Two-electron density-matrix bounds for NaBH₂ with Na–B at 5 Å, (6e, 10o)

The model geometry is planar C2v, with these bond lengths in Å: Na–B 2.49; each B–H 1.22. Angle: H1–B–H2 112°. From there Na–B is set to 5 Å, the pieces moving rigidly. H is the Coulomb Hamiltonian of 6 electrons in the 10 natural orbitals of a ¹A₁ CASSCF/cc-pVDZ solution, with 6 inner orbitals (4 a₁, 1 b₁, 1 b₂) kept full. This finite model is defined by its integrals in double precision, and its lower bounds say nothing about the continuum.

Orbitals (C2v labels; main atomic weights; outer means beyond the valence shells):
1 (a₁): σ(B–H); H 1s 48%, B 2s 44%
2 (b₂): σ(B–H); H 1s 50%, B 2p 49%
3 (a₁): σ(Na–B); Na 3s 48%, B 2p 38%
4 (a₁): σ*(Na–B); Na 3s 52%, B 2p 34%
5 (b₂): σ*(B–H); H 1s 49%, B 2p 47%
6 (a₁): σ*(B–H); H 1s 49%, B 2s 29%
7 (b₁): B 2pπ
8 (a₁), 9 (b₂): outer
10 (b₁): outer B d

The determinant Φ with occupations |2220000000⟩ lies at −187.5115 hartree. E is H's lowest singlet eigenvalue, in millihartree (mEh) from there, and −E will be called the correlation energy. How closely does each positivity condition bound E, and what does it forbid?

Energy bounds are rounded outwards (lower ones down, upper ones up). The gaps and percentages that follow come from the printed numbers, and are rounded down where marked ≥.

⟨H⟩ is linear in the one- and two-electron density matrices (the moments), so its minimum under conditions that every state obeys is a lower bound, here certified in interval arithmetic. The minimizing moments are called the optimum. With annihilators a, occupations n = a†a and their total N, ⟨B†B⟩ ≥ 0 for any linear combination B of monomials aa (D), a†a† (Q) or a†a (G). For aaa (T1) or a†aa (T2), the three-electron terms cancel in ⟨B†B + BB†⟩ ≥ 0. The moments are spin-invariant, and obey the sum rules ⟨X(N − 6)⟩ = ⟨XS_z⟩ = 0 for X = 1 or a†a. So the 6 electrons form 6 singlet and 9 triplet pairs, and the 14 holes 28 and 63. The 821 distinct moments fill blocks of these sizes.
operators | A₁ | A₂ | B₁ | B₂
D, Q, spin 0 | 24 | 6 | 10 | 15
D, Q, spin 1 | 14 | 6 | 10 | 15
G, spin 0 | 38 | 12 | 20 | 30
G, spin 1 | 38 | 12 | 20 | 30
T1, spin 1/2 | 105 | 60 | 70 | 95
T1, spin 3/2 | 30 | 30 | 26 | 34
T2, spin 1/2 | 320 | 180 | 212 | 288
T2, spin 3/2 | 135 | 90 | 96 | 129

H couples Φ by V = 120 mEh to a function with occupations |2202000000⟩ that lies Δ = 70 above it, so those two alone reach about Δ/2 − √(V² + Δ²/4) = −90. Full CI (1,338 ¹A₁ functions) gives a state Ψ with the leading weights |2220000000⟩ 0.630, |2202000000⟩ 0.335, |1120110000⟩ 0.0038, |2020200000⟩ 0.0026, |0220002000⟩ 0.0022, |1102110000⟩ 0.0021 and occupations 1.969, 1.968, 1.302, 0.694, 0.020, 0.018, 0.014, 0.007, 0.006, 0.002. Ψ proves E ≤ −143.420 and is numerically exact, so a lower bound's gap to that is its own slack. Among cheaper upper bounds, CISD (86 functions) gives −125.0, CISDT (334 functions) gives −128.5 and CISDTQ (820 functions) gives −143.09.

In the ladder, Pauli caps each spin orbital at one electron. An eigenvalue is the least value of a condition's mean square over B with coefficients of norm 1, and the last column has those below −10⁻⁵ of the next two conditions, at each optimum.
conditions | E ≥ | gap | gap over −E | seconds | eigenvalues
D | −1994 | 1850.58 | 1290% | 0.4 | Q −2.0, G −5.9
D+Pauli | −1206 | 1062.58 | 741% | 0.5 | Q −0.99, G −2.8
DQ | −422 | 278.58 | 194% | 0.5 | G −0.88, T1 −0.32
DG | −162.19 | 18.77 | 13% | 0.8 | Q −0.044, T1 −0.049
DQG | −159.06 | 15.64 | 11% | 1.0 | T1 −0.010, T2 −0.016
DQG+T1 | −154.89 | 11.47 | 8.0% | 1.7 | T2 −0.0073
DQG+T2 | −143.933 | 0.513 | 0.36% | 13 | T1 −0.00007
DQG+T1+T2 | −143.929 | 0.509 | 0.35% | 14 | –

D alone lets orbital 2 [σ(B–H)] hold 2.94 electrons, and Pauli closes 43% of the D gap.

The D+Pauli optimum violates Q, for example on orbitals 1, 2 [σ(B–H)]. Take B₁ = a†₂↑a†₂↓ and B₂ = a†₁↑a†₁↓.
rounded mean of | Ψ | D+Pauli
B₁†B₁ = (1−n₂↑)(1−n₂↓) = 1 − n₂↑ − n₂↓ + n₂↑n₂↓ | 0.009 | 0.587
B₂†B₂ = (1−n₁↑)(1−n₁↓) = 1 − n₁↑ − n₁↓ + n₁↑n₁↓ | 0.008 | 0.245
B₁†B₂ = a₂↓a₂↑a†₁↑a†₁↓ = a†₁↑a†₁↓a₂↓a₂↑ | 0.006 | −1.364
In the last column the cross term's size exceeds the Cauchy–Schwarz limit √(0.587×0.245) = 0.379. For B = B₁ + B₂, ⟨B†B⟩ = 0.587 + 0.245 − 2×1.364 = −1.896, against 0.029 in Ψ. In all, Q closes 74% of the D+Pauli gap. Imposing this 2×2 block alone gives E ≥ −1054, or 19% of the gain from Q. All of Q on these 2 orbitals gives E ≥ −828, or 48% of that gain.

The DQ optimum violates G, for example on orbitals 3 [σ(Na–B)], 4 [σ*(Na–B)] and 7 [B 2pπ]. Take B₁ = a†₄↑a₇↓ and B₂ = a†₃↑a₇↓.
rounded mean of | Ψ | DQ
B₁†B₁ = (1−n₄↑)n₇↓ = n₇↓ − n₄↑n₇↓ | 0.005 | −0.005
B₂†B₂ = (1−n₃↑)n₇↓ = n₇↓ − n₃↑n₇↓ | 0.004 | −0.013
B₁†B₂ = −n₇↓a†₃↑a₄↑ | −0.001 | −0.150
The last column's −0.013 for B₂ is already impossible, and the cross term makes it worse. For B = B₁ + B₂, ⟨B†B⟩ = −0.005 − 0.013 − 2×0.150 = −0.318, against 0.007 in Ψ. In all, G closes 94% of the DQ gap. Imposing this 2×2 block alone gives E ≥ −412, or 3.8% of the gain from G. All of G on these 3 orbitals gives E ≥ −412, or 3.8% of that gain.

The DG optimum violates Q, for example on orbitals 2 [σ(B–H)], 3 [σ(Na–B)] and 4 [σ*(Na–B)]. Take B₁ = a†₄↑a†₄↓, B₂ = a†₃↑a†₃↓ and B₃ = a†₂↑a†₂↓.
rounded mean of | Ψ | DG
B₁†B₁ = (1−n₄↑)(1−n₄↓) = 1 − n₄↑ − n₄↓ + n₄↑n₄↓ | 0.650 | 0.654
B₂†B₂ = (1−n₃↑)(1−n₃↓) = 1 − n₃↑ − n₃↓ + n₃↑n₃↓ | 0.346 | 0.337
B₃†B₃ = (1−n₂↑)(1−n₂↓) = 1 − n₂↑ − n₂↓ + n₂↑n₂↓ | 0.009 | 0.009
B₁†B₂ = a₄↓a₄↑a†₃↑a†₃↓ = a†₃↑a†₃↓a₄↓a₄↑ | −0.471 | −0.461
B₁†B₃ = a₄↓a₄↑a†₂↑a†₂↓ = a†₂↑a†₂↓a₄↓a₄↑ | −0.002 | −0.018
B₂†B₃ = a₃↓a₃↑a†₂↑a†₂↓ = a†₂↑a†₂↓a₃↓a₃↑ | 0.002 | −0.020
For B = 2B₁ + 3B₂ + 4B₃, the last column gives ⟨B†B⟩ = 4×0.654 + 9×0.337 + 16×0.009 − 12×0.461 − 16×0.018 − 24×0.020 = −0.507, against 0.222 in Ψ. In all, Q closes 17% of the DG gap. Imposing this 3×3 block alone gives E ≥ −162.11, or 2.6% of the gain from Q. All of Q on these 3 orbitals gives E ≥ −161.97, or 7.0% of that gain.

The DQG optimum violates T1, for example on orbitals 1, 2 [σ(B–H)], 5, 6 [σ*(B–H)] and 7 [B 2pπ]. Take B₁ = a₇↑a₆↓a₂↑ and B₂ = a₇↑a₅↓a₁↑ (braces are anticommutators).
rounded mean of | Ψ | DQG
{B₁†, B₁} = n₂↑n₆↓n₇↑ + (1−n₂↑)(1−n₆↓)(1−n₇↑) = 1 − n₂↑ − n₆↓ − n₇↑ + n₂↑n₆↓ + n₂↑n₇↑ + n₆↓n₇↑ | 0.0112 | 0.0120
{B₂†, B₂} = n₁↑n₅↓n₇↑ + (1−n₁↑)(1−n₅↓)(1−n₇↑) | 0.0070 | −0.0002
{B₁†, B₂} = [n₇↑ + (1−n₇↑)]a†₂↑a†₆↓a₅↓a₁↑ = a†₂↑a†₆↓a₅↓a₁↑ | 0.0040 | 0.0036
The last column's −0.0002 for B₂ is already impossible, and the cross term makes it worse. For B = B₁ − 3B₂, ⟨B†B + BB†⟩ = 0.0120 − 9×0.0002 − 6×0.0036 = −0.0114, against 0.0502 in Ψ. In all, T1 closes 27% of the DQG gap. Imposing this 2×2 block alone gives E ≥ −159.03, or 0.7% of the gain from T1. All of T1 on these 5 orbitals gives E ≥ −158.99, or 1.7% of that gain.

The DQG optimum violates T2, for example on orbitals 3 [σ(Na–B)], 4 [σ*(Na–B)] and 7 [B 2pπ]. Take B₁ = a†₇↓a₇↑a₄↑ and B₂ = a†₇↓a₇↑a₃↑.
rounded mean of | Ψ | DQG
{B₁†, B₁} = n₄↑n₇↑(1−n₇↓) + (1−n₄↑)(1−n₇↑)n₇↓ = n₇↓ + n₄↑n₇↑ − n₄↑n₇↓ − n₇↑n₇↓ | 0.0011 | 0.0020
{B₂†, B₂} = n₃↑n₇↑(1−n₇↓) + (1−n₃↑)(1−n₇↑)n₇↓ | 0.0012 | 0.0000
{B₁†, B₂} = [n₇↑(1−n₇↓) − (1−n₇↑)n₇↓]a†₄↑a₃↑ = (n₇↑ − n₇↓)a†₄↑a₃↑ | 0.0001 | −0.0048
In the last column B₂ has a mean square of about zero, which by Cauchy–Schwarz leaves no room for such a cross term. For B = B₁ + B₂, ⟨B†B + BB†⟩ = 0.0020 + 0.0000 − 2×0.0048 = −0.0076, against 0.0025 in Ψ. In all, T2 closes 97% of the DQG gap. Imposing this 2×2 block alone gives E ≥ −158.86, or 1.3% of the gain from T2. All of T2 on these 3 orbitals gives E ≥ −158.81, or 1.7% of that gain.

T2 closes 96% of the DQG+T1 gap. Its eigenvalue −0.0073 at that optimum belongs to B = 0.46 a†₁↓a₂↓a₁↑ + 0.32 n₁↓a₂↑ + 0.24 a†₁↓a₃↑a₂↓ + 0.24 a†₂↓a₁↓a₁↑ − 0.21 a†₁↓a₄↑a₂↓ + …

The optima's moments, here and above, are uncertified. In this selection, n with no arrow counts both spins, and S is an orbital's spin.
rounded mean of | Ψ | DQG+T1+T2 | DQG+T1 | DQG | DQ
n₁ | 1.969 | 1.968 | 1.964 | 1.961 | 1.740
n₂ | 1.968 | 1.967 | 1.957 | 1.956 | 1.637
n₃ | 1.302 | 1.302 | 1.303 | 1.304 | 1.095
n₄ | 0.694 | 0.694 | 0.681 | 0.676 | 0.742
n₅ | 0.020 | 0.021 | 0.023 | 0.026 | 0.188
n₆ | 0.018 | 0.018 | 0.020 | 0.023 | 0.133
n₇ | 0.014 | 0.015 | 0.029 | 0.033 | 0.332
n₈ | 0.007 | 0.007 | 0.010 | 0.010 | 0.065
n₉ | 0.006 | 0.006 | 0.009 | 0.008 | 0.051
n₁₀ | 0.002 | 0.003 | 0.004 | 0.004 | 0.018
a†₄↑a†₄↓a₃↓a₃↑ | −0.471 | −0.470 | −0.462 | −0.464 | −0.102
a†₅↑a†₅↓a₂↓a₂↑ | −0.063 | −0.064 | −0.069 | −0.070 | −0.162
a†₇↑a†₇↓a₁↓a₁↑ | −0.058 | −0.058 | −0.070 | −0.085 | −0.119
S₁·S₂ | −0.007 | −0.007 | −0.004 | −0.003 | 0.090
S₅·S₆ | −0.005 | −0.005 | −0.004 | −0.004 | 0.003

So −143.929 ≤ E ≤ −143.420. CISD provably holds at least 125.0/159.06 ≥ 78.5% of the correlation energy by DQG, and 125.0/143.929 ≥ 86.8% by DQG+T1+T2.